Raising a lower bound with many small moment matrices: the out-of-plane π electrons of acetylene beside beryllium dihydride, 1.90 Å apart

Acetylene beside beryllium dihydride, stacked in parallel 1.90 Å apart (atoms 1 to 4 are the first one's). Bond lengths in Å: C1–C2 1.19. We keep 2 electrons in 3 localized RHF/def2-SVP orbitals, and freeze the other 18. Filled in the mean field: 1 = π(C1–C2). Empty: 2 = p(Be), 3 = π*(C1–C2).

Let a_p and b_p remove an up and a down electron from orbital p, and E_pq = a_p†a_q + b_p†b_q. Then H = Σ h_pq E_pq + ½ Σ (pq|rs) (E_pq E_rs − δ_qr E_ps) is defined by these rounded integrals, with h_pq = h_qp and (pq|rs) = (qp|rs) = (rs|pq). Any others are set to zero. That can drop small repulsion integrals, apart from their mean field, which we add to h. With that and the rounding, this H is only a model of the active space. Energies are in millihartree.
h11 = −938, h22 = −305, h33 = −563, h12 = 46
(11|11) = 473, (11|22) = 240, (11|33) = 481, (22|22) = 365, (22|33) = 234, (33|33) = 517
(12|12) = 15, (13|13) = 132, (23|23) = 8
(11|12) = −46, (22|12) = 22, (33|12) = −51
(13|23) = −30

E₀ is the lowest energy of this finite-basis H for N↑ = 1 up and N↓ = 1 down electrons. Write u_p = a_p†a_p and d_p = b_p†b_p for the occupations. ⟨H⟩ is linear in the moments, the expectation values of normal-ordered products, which make up the reduced density matrices (RDMs). As H is real, we can take the state to be real, so that a product and its adjoint have the same moment. We also average every state over exchanging up and down, so that ⟨d1⟩ = ⟨u1⟩ and so on. Minimizing ⟨H⟩ over all values of the moments that meet a chosen set of necessary conditions is a semidefinite program, and gives a lower bound (the variational 2-RDM method, or bootstrap).

The N-representability conditions that we impose are:
- Sum rules: ⟨(N↑ − 1)X⟩ = ⟨(N↓ − 1)X⟩ = 0, where X is 1, a_p†a_q or b_p†b_q.
- Box bounds: a product of occupations has a moment between 0 and 1, and any other moment is within ±0.5.
- ⟨A†A⟩ ≥ 0 for each single operator A that is a product of one or two creators or annihilators.
- The square O†O has ⟨O†O⟩ ≥ 0 for every real combination O of the operators in a chosen basis, so that their moment matrix ⟨A†B⟩ is positive semidefinite. It has a block for each way of changing N↑ and N↓, up to exchanging them: a†a (with b†b and 1), a†b, aa, ba, a†a†, a†b†, a and a†. Complete blocks give the P (pair), Q (hole pair) and G (particle–hole) conditions. With only two electrons, P alone would already be exact.

This H is small enough to diagonalize, so we do that first. To make a trial state, we take the main kets of the exact lowest state, and optimize and round their amplitudes. This trial state, which we don't normalize, gives an upper bound. In its kets, pq creates the singlet pair a_p†b_q† + a_q†b_p†, and pp creates a_p†b_p†.
ψ = 100|11⟩ − 16|33⟩ − |12⟩ − |22⟩
Its energy is U ≈ −1424.595, and its correlation energy, counted from its first ket, is 22. The orbitals hold 1.95, 0.00 and 0.05 electrons. By the gap we mean U minus the lower bound, and by a gain or loss a rise or fall of the lower bound. We also solve with complete blocks beforehand, and use that bound and E₀ to judge our progress and decide when to stop.

We start with an empty basis. The bound is then −1979.

Small matrices are cheaper than large ones, so instead of enlarging that basis we now choose small sets of operators of one type, and require each set's own moment matrix to be positive semidefinite. Sets may overlap. A step can start a new set, extend one, or merge two, and its cost is the number of new entries below the diagonal. At each step we look for moves that would rule out the current minimizer, and shortlist them by cheap estimates that use ψ. We try each candidate by solving again, and keep the one that gains most for its cost. Those that we show or work through are picked afterwards: the best of each sort of move, and a random sample of the others. Choices are made before rounding, and ties or very near ties are broken arbitrarily. Gains, losses and computed bounds follow from the rounded gaps, so a very small gain or loss shows as zero. Moments, matrix entries, weights and other diagnostics are each rounded from unrounded values, so they can disagree in the last digits, or show as zero when small. Numbers are computed in floating point unless they are called proved. Proved bounds are rounded outwards, and the windows between them come from the printed numbers, as do percentages. By the minimizer we mean the optimal moments, taken near their analytic centre if they aren't unique.

The dual solution is a certificate: it writes ⟨H⟩ as the bound plus nonnegative terms, such as weighted squares. A term's slack is its value in ψ, so the slacks add up to the gap and show where the bound, or ψ, falls short. In a tight certificate, an operator's square can therefore have a large weight only if the operator nearly annihilates ψ. A certificate's split into squares isn't unique, so squares that we quote in different places can come from different splits.

Step 1. The gap is 554. We try 24 candidates, and show 4.
Terms with most slack, taking at most one from each block: 272(0.5 + ⟨d2a1†a2⟩) has 136; 264(0.5 + ⟨a1†b3†b1a3⟩) has 132.
The off-diagonal moments that lower the minimizer's energy most, relative to ψ, are ⟨a1†b3†b1a3⟩ = −0.5 (0.00 in ψ; coefficient 264 in ⟨H⟩, counting every term with this moment), ⟨d3a1†a2⟩ = 0.5 (0.00 in ψ; coefficient −204 in ⟨H⟩) and ⟨a1†b1†b3a3⟩ = −0.5 (−0.16 in ψ; coefficient 264 in ⟨H⟩).
candidate | a violated O | ⟨O†O⟩ | in ψ | cost | gain
start {a1†a2, d2} | a1†a2 + d2 | −1.0 | <0.01 | 1 | 136
start {u2, b1†b2} | u2 + b1†b2 | −1.0 | <0.01 | 1 | 136
start {b3a1, b1a3} | b3a1 + b1a3 | −1.0 | 0 | 1 | 132
start {a1†b3†, a3†b1†} | a1†b3† + a3†b1† | −1.0 | <0.01 | 1 | 132
We start {a1†a2, d2}.

Step 2. The gap is 418. We try 22 candidates, and show 4.
candidate | a violated O | ⟨O†O⟩ | in ψ | cost | gain
start {a1†a3, b1†b3} | a1†a3 + b1†b3 | −1.0 | 0.05 | 1 | 132
start {a1†a3, b2†b3} | a1†a3 − b2†b3 | −1.0 | 0.05 | 1 | 60
start {a1†b3, a3†b2} | a1†b3 + a3†b2 | −1.0 | 0.02 | 1 | 60
start {b3a2, b2a3} | b3a2 + b2a3 | −1.0 | 0 | 1 | 8
We start {a1†a3, b1†b3}.

Step 3. The gap is 286.4. We try 23 candidates, and show 6.
Terms with most slack: 264(0.5 + ⟨a1†b1†b3a3⟩) has 91; 120(0.5 − ⟨a1†b3†b2a3⟩) has 60; 120(0.5 − ⟨a1†b2†b3a3⟩) has 60.
Off the diagonal, the energy is lowered most by ⟨d3a1†a2⟩ = 0.5 (0.00 in ψ; coefficient −204 in ⟨H⟩), ⟨a1†b1†b3a3⟩ = −0.5 (−0.16 in ψ; coefficient 264 in ⟨H⟩), ⟨a1†b3†b2a3⟩ = 0.5 (0.00 in ψ; coefficient −120 in ⟨H⟩) and ⟨a1†b2†b3a3⟩ = 0.5 (0.00 in ψ; coefficient −120 in ⟨H⟩).
candidate | a violated O | ⟨O†O⟩ | in ψ | cost | gain
start {a1†b3, a3†b1} | a1†b3 − 0.4 a3†b1 | −0.24 | 0.056 | 1 | 100.9
start {b1a1, b3a3} | b3a3 + 0.4 b1a1 | −0.24 | 0.056 | 1 | 100.9
start {b3a2, b1a3} | b3a2 − b1a3 | −1.0 | 0 | 1 | 60.0
start {b3a2, b2a3} | b3a2 + b2a3 | −1.0 | 0 | 1 | 8.0
start {a1†b1†, a3†b3†} | a1†b1† + 0.4 a3†b3† | −0.24 | 0.056 | 1 | 99.3
start {a1†b3†, a3†b2†} | a1†b3† − 0.4 a3†b2† | −0.24 | 0.16 | 1 | 52.9
We start {a1†b3, a3†b1}.

Step 4. The gap is 185.5. We try 23 candidates, and show 6.
Terms with most slack: 120(0.5 − ⟨a1†b3†b2a3⟩) has 60; 120(0.5 − ⟨a1†b2†b3a3⟩) has 60; 30(0.5 + ⟨a1†b2†b1a2⟩) has 15.
The minimizer has ⟨a1†b3†b2a3⟩ = 0.5 (0.00 in ψ; coefficient −120 in ⟨H⟩), ⟨u1⟩ = 0.95, ⟨u2⟩ = 0, ⟨u1u3⟩ = 0 and ⟨u2u3⟩ = 0. For O = a3†a2 − 0.4 b3†b1,
⟨O†O⟩ = [⟨u2⟩ − ⟨u2u3⟩] + 0.16[⟨u1⟩ − ⟨u1u3⟩] − 0.8⟨a1†b3†b2a3⟩ = 0.00 + 0.15 − 0.40 = −0.25, against 0.16 in ψ.
candidate | a violated O | ⟨O†O⟩ | in ψ | cost | gain
add a3†a2 to {a1†a3, b1†b3} | a3†a2 − 0.9 b1†b3 | −0.86 | 0.018 | 2 | 60.0
add a3†b2 to {a1†b3, a3†b1} | a3†b2 + 0.9 a1†b3 | −0.86 | 0.018 | 2 | 59.7
start {a2†a3, b1†b3} | a2†a3 − b1†b3 | −0.90 | 0.050 | 1 | 52.3
start {a3†a2, b3†b1} | a3†a2 − 0.4 b3†b1 | −0.25 | 0.16 | 1 | 53.3
start {a1†b2, a3†b3} | a1†b2 + a3†b3 | −1.0 | <0.01 | 1 | 60.0
start {b2a1, b3a3} | b2a1 − 0.9 b3a3 | −0.86 | 0.018 | 1 | 59.7
We start {a1†b2, a3†b3}.

Step 5. The gap is 125.5. We try 24 candidates, and show 8.
Terms with most slack: 120(0.5 − ⟨a1†b2†b3a3⟩) has 60; 30(0.5 + ⟨a1†b2†b1a2⟩) has 15.
Off the diagonal, the energy is lowered most by ⟨d3a1†a2⟩ = 0.5 (0.00 in ψ; coefficient −204 in ⟨H⟩), ⟨a1†b2†b3a3⟩ = 0.5 (0.00 in ψ; coefficient −120 in ⟨H⟩), ⟨a1†b1†b3a3⟩ = −0.22 (−0.16 in ψ; coefficient 264 in ⟨H⟩) and ⟨a1†b2†b1a2⟩ = −0.5 (0.00 in ψ; coefficient 30 in ⟨H⟩).
The minimizer has ⟨a1†b2†b3a3⟩ = 0.5 (0.00 in ψ; coefficient −120 in ⟨H⟩), ⟨u2⟩ = 0, ⟨u3⟩ = 0.05, ⟨u1u3⟩ = 0 and ⟨u2u3⟩ = 0. For O = a3†a2 − 0.9 b1†b3,
⟨O†O⟩ = [⟨u2⟩ − ⟨u2u3⟩] + 0.81[⟨u3⟩ − ⟨u1u3⟩] − 1.8⟨a1†b2†b3a3⟩ = 0.00 + 0.04 − 0.90 = −0.86, against 0.018 in ψ.
candidate | a violated O | ⟨O†O⟩ | in ψ | cost | gain
add a3†a2 to {a1†a3, b1†b3} | a3†a2 − 0.9 b1†b3 | −0.86 | 0.018 | 2 | 60.0
add b3†b2 to {a1†a3, b1†b3} | b3†b2 − 0.9 a1†a3 | −0.86 | 0.018 | 2 | 60.0
add a2†b3 to {a1†b3, a3†b1} | a1†b3 + a2†b3 | −0.90 | 0.050 | 2 | 36.9
start {a3†a2, b1†b3} | a3†a2 − 0.9 b1†b3 | −0.86 | 0.018 | 1 | 59.5
start {a3†a2, b3†b2} | a3†a2 + b3†b2 | −1.0 | <0.01 | 1 | 8.0
start {a1†b3, a3†b2} | a3†b2 + 0.9 a1†b3 | −0.86 | 0.018 | 1 | 59.7
start {a2†b3, a3†b1} | a2†b3 + 0.4 a3†b1 | −0.20 | 0.18 | 1 | 28.9
start {b1a2, b3a3} | b1a2 − 0.9 b3a3 | −0.86 | 0.018 | 1 | 59.7
We start {a1†b3, a3†b2}.

Step 6. The gap is 65.8. We try 18 candidates, and show 4.
Slack in each block or other part of the certificate, leaving out any that rounds to zero: box bounds 56, a†a 7, a†b 3.
Terms with most slack: 30(0.5 + ⟨a1†b2†b1a2⟩) has 15; 30(0.5 + ⟨a1†b1†b2a2⟩) has 15.
The minimizer has ⟨d3a1†a2⟩ = 0.5 (0.00 in ψ; coefficient −204 in ⟨H⟩), ⟨u1d3⟩ = 0 and ⟨u2d3⟩ = 0. For O = b1a3 − b2a3,
⟨O†O⟩ = ⟨u1d3⟩ + ⟨u2d3⟩ − 2⟨d3a1†a2⟩ = 0.00 + 0.00 − 1.00 = −1.00, against 0 in ψ.
candidate | a violated O | ⟨O†O⟩ | in ψ | cost | gain
start {a1†a2, b1†b2} | a1†a2 + b1†b2 | −1.0 | <0.01 | 1 | 15.0
start {b1a1, b2a2} | b2a2 + 0.4 b1a1 | −0.25 | 0.15 | 1 | 14.5
start {b2a2, b3a3} | b2a2 + 0.9 b3a3 | −0.86 | 0.023 | 1 | 8.0
start {b1a3, b2a3} | b1a3 − b2a3 | −1.0 | 0 | 1 | 10.0
We start {a1†a2, b1†b2}.

Step 7. The gap is 50.8. We try 19 candidates, and show 7.
The minimizer has ⟨a2†b2†b3a3⟩ = −0.5 (0.00 in ψ; coefficient 16 in ⟨H⟩), ⟨u2⟩ = 0.00, ⟨u3⟩ = 0.05 and ⟨u2d3⟩ = 0. For O = a3†b2 − 0.9 a2†b3,
⟨O†O⟩ = [⟨u2⟩ − ⟨u2d3⟩] + 0.81[⟨u3⟩ − ⟨u2d3⟩] + 1.8⟨a2†b2†b3a3⟩ = 0.00 + 0.04 − 0.90 = −0.86, against 0.023 in ψ.
candidate | a violated O | ⟨O†O⟩ | in ψ | cost | gain
add a2†b3 to {a1†b3, a3†b2} | a3†b2 − 0.9 a2†b3 | −0.86 | 0.023 | 2 | 16.8
start {a1†a2, b2†b1} | a1†a2 + 0.4 b2†b1 | −0.25 | 0.15 | 1 | 13.8
start {a1†a2, d3} | a1†a2 − 0.9 d3 | −0.86 | 0.020 | 1 | 9.8
start {a3†a2, b2†b3} | a3†a2 + 0.9 b2†b3 | −0.86 | 0.023 | 1 | 7.9
start {b1a1, b2a2} | b2a2 + 0.4 b1a1 | −0.25 | 0.15 | 1 | 14.4
start {b3a2, b2a3} | b3a2 + b2a3 | −1.0 | 0 | 1 | 8.0
start {b1a3, b2a3} | b1a3 − b2a3 | −1.0 | 0 | 1 | 10.0
We start {b1a1, b2a2}.

Step 8. The gap is 36.4. We try 18 candidates, and show 6.
Slack by part: box bounds 26.0, a†a 6.7, a†b 3.4, ba 0.3.
Terms with most slack: 20(0.5 − ⟨d3a1†a2⟩) has 10; 16(0.5 + ⟨a2†b2†b3a3⟩) has 8.
The minimizer has ⟨a1†a2⟩ = 0.25 (−0.01 in ψ; coefficient 184 in ⟨H⟩), ⟨d1a1†a2⟩ = −0.25 (−0.01 in ψ; coefficient −184 in ⟨H⟩), ⟨u1⟩ = 0.95, ⟨u2⟩ = 0.00, ⟨u1d1⟩ = 0.95 and ⟨u1d2⟩ = 0. For O = a1†b1 − a1†b2,
⟨O†O⟩ = [⟨u1⟩ − ⟨u1d1⟩] + [⟨u2⟩ − ⟨u1d2⟩] − 2[⟨a1†a2⟩ − ⟨d1a1†a2⟩] = 0.00 + 0.00 − 1.00 = −1.00, against 0 in ψ.
candidate | a violated O | ⟨O†O⟩ | in ψ | cost | gain
add u3 to {a1†a2, b1†b2} | b1†b2 − 0.9 u3 | −0.86 | 0.020 | 2 | 9.9
add a2†b3 to {a1†b3, a3†b2} | a3†b2 − 0.9 a2†b3 | −0.86 | 0.023 | 2 | 16.8
start {u3, b1†b2} | b1†b2 − 0.9 u3 | −0.86 | 0.020 | 1 | 9.9
start {a1†b1, a1†b2} | a1†b1 − a1†b2 | −1.0 | 0 | 1 | 10.0
start {a1†b3, a2†b3} | a1†b3 + a2†b3 | −0.89 | 0.050 | 1 | 8.9
start {b3a1, b3a2} | b3a1 − b3a2 | −1.0 | 0 | 1 | 10.0
We start {b3a1, b3a2}.

Step 9. The gap is 26.38. We try 18 candidates, and show 6.
Terms with most slack: 16(0.5 + ⟨a2†b2†b3a3⟩) has 8; 16(0.5 + ⟨a2†b3†b2a3⟩) has 8; the square of a1†a3 + b1†b3 with weight 132 has 7.
The minimizer has ⟨a2†b3†b2a3⟩ = −0.5 (0.00 in ψ; coefficient 16 in ⟨H⟩), ⟨u2⟩ = 0.00, ⟨u3⟩ = 0.05, ⟨u2d2⟩ = 0.00 and ⟨u3d3⟩ = 0.05. For O = a2†b2 − a3†b3,
⟨O†O⟩ = [⟨u2⟩ − ⟨u2d2⟩] + [⟨u3⟩ − ⟨u3d3⟩] + 2⟨a2†b3†b2a3⟩ = 0.00 + 0.00 − 1.00 = −1.00, against less than 0.01 in ψ.
candidate | a violated O | ⟨O†O⟩ | in ψ | cost | gain
add a3†a1 to {a1†a3, b1†b3} | b1†b3 + 0.6 a1†a3 + 0.2 a3†a1 | −0.044 | 0.011 | 2 | 9.21
add a2†b2 to {a1†b2, a3†b3} | a2†b2 − a3†b3 | −1.0 | <0.01 | 2 | 8.18
start {a2†a3, a3†a2, b3†b2} | b3†b2 + 0.7 a2†a3 + 0.7 a3†a2 | −1.4 | 0.01 | 3 | 15.87
start {a3†a2, b3†b2} | a3†a2 + b3†b2 | −1.0 | <0.01 | 1 | 7.98
start {a1†b1, a3†b3} | a1†b1 − a3†b3 | −0.11 | <0.001 | 1 | 9.92
start {b3a1, b1a3} | b3a1 + b1a3 | −0.11 | 0 | 1 | 9.92
We start {b3a1, b1a3}.

Step 10. The gap is 16.46. We try 18 candidates, and show 8.
Terms with most slack: 16(0.5 + ⟨a2†b2†b3a3⟩) has 8.0; 16(0.5 + ⟨a2†b3†b2a3⟩) has 8.0.
The minimizer has ⟨a2†b3†b2a3⟩ = −0.5 (0.00 in ψ; coefficient 16 in ⟨H⟩), ⟨u3⟩ = 0.03 and ⟨u2u3⟩ = 0. For O = a2†a3 + b2†b3,
⟨O†O⟩ = 2[⟨u3⟩ − ⟨u2u3⟩] + 2⟨a2†b3†b2a3⟩ = 0.06 − 1.00 = −0.94, against 0.050 in ψ.
candidate | a violated O | ⟨O†O⟩ | in ψ | cost | gain
add a2†b2 to {a1†b2, a3†b3} | a2†b2 − a3†b3 | −1.0 | <0.01 | 2 | 8.14
start {a2†a3, b2†b3} | a2†a3 + b2†b3 | −0.94 | 0.050 | 1 | 7.57
start {a3†a2, b2†b3} | a3†a2 + b2†b3 | −1.0 | 0.03 | 1 | 7.92
start {a3†a2, b2†b3, b3†b2} | a3†a2 + 0.7 b2†b3 + 0.7 b3†b2 | −1.4 | 0.01 | 3 | 15.92
start {a2†b2, a3†b3} | a2†b2 − a3†b3 | −1.0 | <0.01 | 1 | 8.00
start {a2†b3, a3†b2} | a2†b3 − a3†b2 | −1.0 | 0.03 | 1 | 7.92
start {b2a1, b3a3} | b2a1 − 0.2 b3a3 | −0.00078 | 0.00047 | 1 | 0.26
start {b1a2, b3a3} | b1a2 − 0.2 b3a3 | −0.00078 | 0.00047 | 1 | 0.26
We start {a2†b2, a3†b3}.

Step 11. The gap is 8.46. We try 20 candidates, and show 7.
Off the diagonal, the energy is lowered most by ⟨a2†b2†b3a3⟩ = −0.5 (0.00 in ψ; coefficient 16 in ⟨H⟩), ⟨d1a1†a2⟩ = 0.000 (−0.010 in ψ; coefficient −184 in ⟨H⟩), ⟨a1†b1†b3a3⟩ = −0.1594 (−0.1560 in ψ; coefficient 264 in ⟨H⟩) and ⟨a1†b1†b2a2⟩ = −0.028 (−0.010 in ψ; coefficient 30 in ⟨H⟩).
candidate | a violated O | ⟨O†O⟩ | in ψ | cost | gain
merge {a1†b3, a3†b1} and {a1†b3, a3†b2} | a1†b3 + 0.9 a3†b2 − 0.2 a3†b1 | −0.0061 | 0.0024 | 1 | 0.00
merge {a1†b2, a3†b3} and {a2†b2, a3†b3} | a2†b2 − 0.6 a1†b2 | −0.00066 | 0.00025 | 1 | 0.14
add b3a3 to {b1a1, b2a2} | b2a2 + b3a3 | −1.0 | 0.03 | 2 | 8.07
start {a3†a2, b2†b3} | a3†a2 + b2†b3 | −1.0 | 0.03 | 1 | 7.92
start {a1†b2, a2†b2} | a2†b2 − 0.6 a1†b2 | −0.00066 | 0.00025 | 1 | 0.14
start {a2†b3, a3†b2} | a2†b3 − a3†b2 | −1.0 | 0.03 | 1 | 7.92
start {b2a2, b3a3} | b2a2 + b3a3 | −1.0 | 0.03 | 1 | 7.92
We start {a2†b3, a3†b2}.

Step 12. The gap is 0.537. We try 25 candidates, and show 6.
Slack by part: box bounds 0.01, single operators 0.01, a†a 0.09, a†b 0.24, ba 0.19.
candidate | a violated O | ⟨O†O⟩ | in ψ | cost | gain
merge {a1†b2, a3†b3} and {a2†b2, a3†b3} | a2†b2 − 0.6 a1†b2 | −0.00074 | 0.00025 | 1 | 0.152
add u2 to {a1†a2, d2} | d2 + 0.7 a1†a2 − 0.7 u2 | −0.00071 | 0.00039 | 2 | 0.114
add a3†b2 to {a1†b3, a3†b1} | a1†b3 + 0.9 a3†b2 − 0.2 a3†b1 | −0.0065 | 0.0024 | 2 | 0.000
add a2†b2 to {a1†b2, a3†b3} | a2†b2 − 0.6 a1†b2 | −0.00074 | 0.00025 | 2 | 0.152
start {b2a1, b1a2} | b2a1 + b1a2 | −0.0018 | 0.00039 | 1 | 0.026
start {b2a1, b3a3} | b2a1 − 0.2 b3a3 | −0.00087 | 0.00047 | 1 | 0.264
We start {b2a1, b3a3}.

Step 13, showing only what we keep:
step | gap | choice | cost | gain
13 | 0.273 | merge {a1†b2, a3†b3} and {a2†b2, a3†b3} | 1 | 0.084

We stop here, because the gap meets our target of 0.257. We did try 25 more candidates, which would have gained up to 0.174, but we leave them out. We end with 11 sets and 13 entries, for which the bound is −1424.784 and the gap is 0.189:
set | loss if removed
a1†a2, d2 | 0.000
a1†a3, b1†b3 | 0.000
a1†a2, b1†b2 | 14.98
a1†b3, a3†b1 | 110.4
a1†b3, a3†b2 | 0.000
a2†b3, a3†b2 | 7.94
a1†b2, a2†b2, a3†b3 | 68.1
b1a1, b2a2 | 14.74
b3a1, b3a2 | 10.00
b3a1, b1a3 | 9.86
b2a1, b3a3 | 0.196
Merging all the sets of each type would take 52 entries and leave a gap of 0.013.

Completing every block, which gives all of P, Q and G, would leave a gap of 0.005. Adding the T1 and T2 conditions as well, ⟨O†O + OO†⟩ ≥ 0 for every cubic O, would leave 0.005.

For a proof in whole numbers, we take the conditions that we chose, and leave out operators or split blocks wherever that loses little. We then search for whole numbers near their sum-of-squares certificate for 20⟨H⟩, by lattice reduction and simulated annealing. Each Gram matrix Z below is given by its lower triangle. It is positive semidefinite, since in Gaussian elimination every pivot is positive, and so Σ Z_AB ⟨A†B⟩ ≥ 0.

a1†a2: 367
b1†b2: 300 334
Pivots: 367, 89

a1†b3: 16172
a3†b1: −2640 431
Pivots: 16172, 0.03

a3†b2: 1194
a2†b3: −160 23
Pivots: 1194, 1.6

a3†b3: 4632
a1†b2: 1200 3514
a2†b2: −160 −2720 2291
Pivots: 4632, 3203, 46

b2a2: 18059
b1a1: 300 5
Pivots: 18059, 0.02

b3a2: 2218
b3a1: −200 1980
Pivots: 2218, 1962

b3a1: 3799
b1a3: 2640 3768
Pivots: 3799, 1933

b2a1: 12174
b3a3: −1200 121
Pivots: 12174, 2.7

Sum rules: (N↑ − 1)(−28496 + 1210 u1 − 1680 a1†a2 − 3655 u2 + 658 u3 + 9455 d1 − 3680 b1†b2 − 8515 d2 + 14851 d3)
Subtract the averages of all these from 20⟨H⟩. For example, these coefficients of 20⟨H⟩ split as follows:
⟨a1†a2⟩: 3680 = 3680 (sum rules)
⟨d1a1†a2⟩: −3680 = −3680 (sum rules)
⟨a1†b1†b2a2⟩: 600 = 600 (ba)
⟨a1†b1†b3a3⟩: 5280 = 5280 (a†b)
⟨a1†b2†b3a3⟩: −2400 = −2400 (ba)
The remainder is −28496 + 81⟨u2⟩ + 12146⟨u1u2⟩ + 12092⟨u1u3⟩ + 1990⟨u1d3⟩ + 12037⟨u2u3⟩ + 47⟨u2d2⟩ + 2023⟨u2d3⟩, which by the box bounds is at least −28496.
So E₀ ≥ −28496/20. The computed bound was −1424.784, so this shorter proof gives up 0.016.

With the trial state, we have proved −1424.800 ≤ E₀ ≤ −1424.594, a window of 0.206, or 0.94% of ψ's correlation energy. Our earlier diagonalization gave E₀ ≈ −1424.600, so the lower bound is off by 0.200 and the upper by 0.006.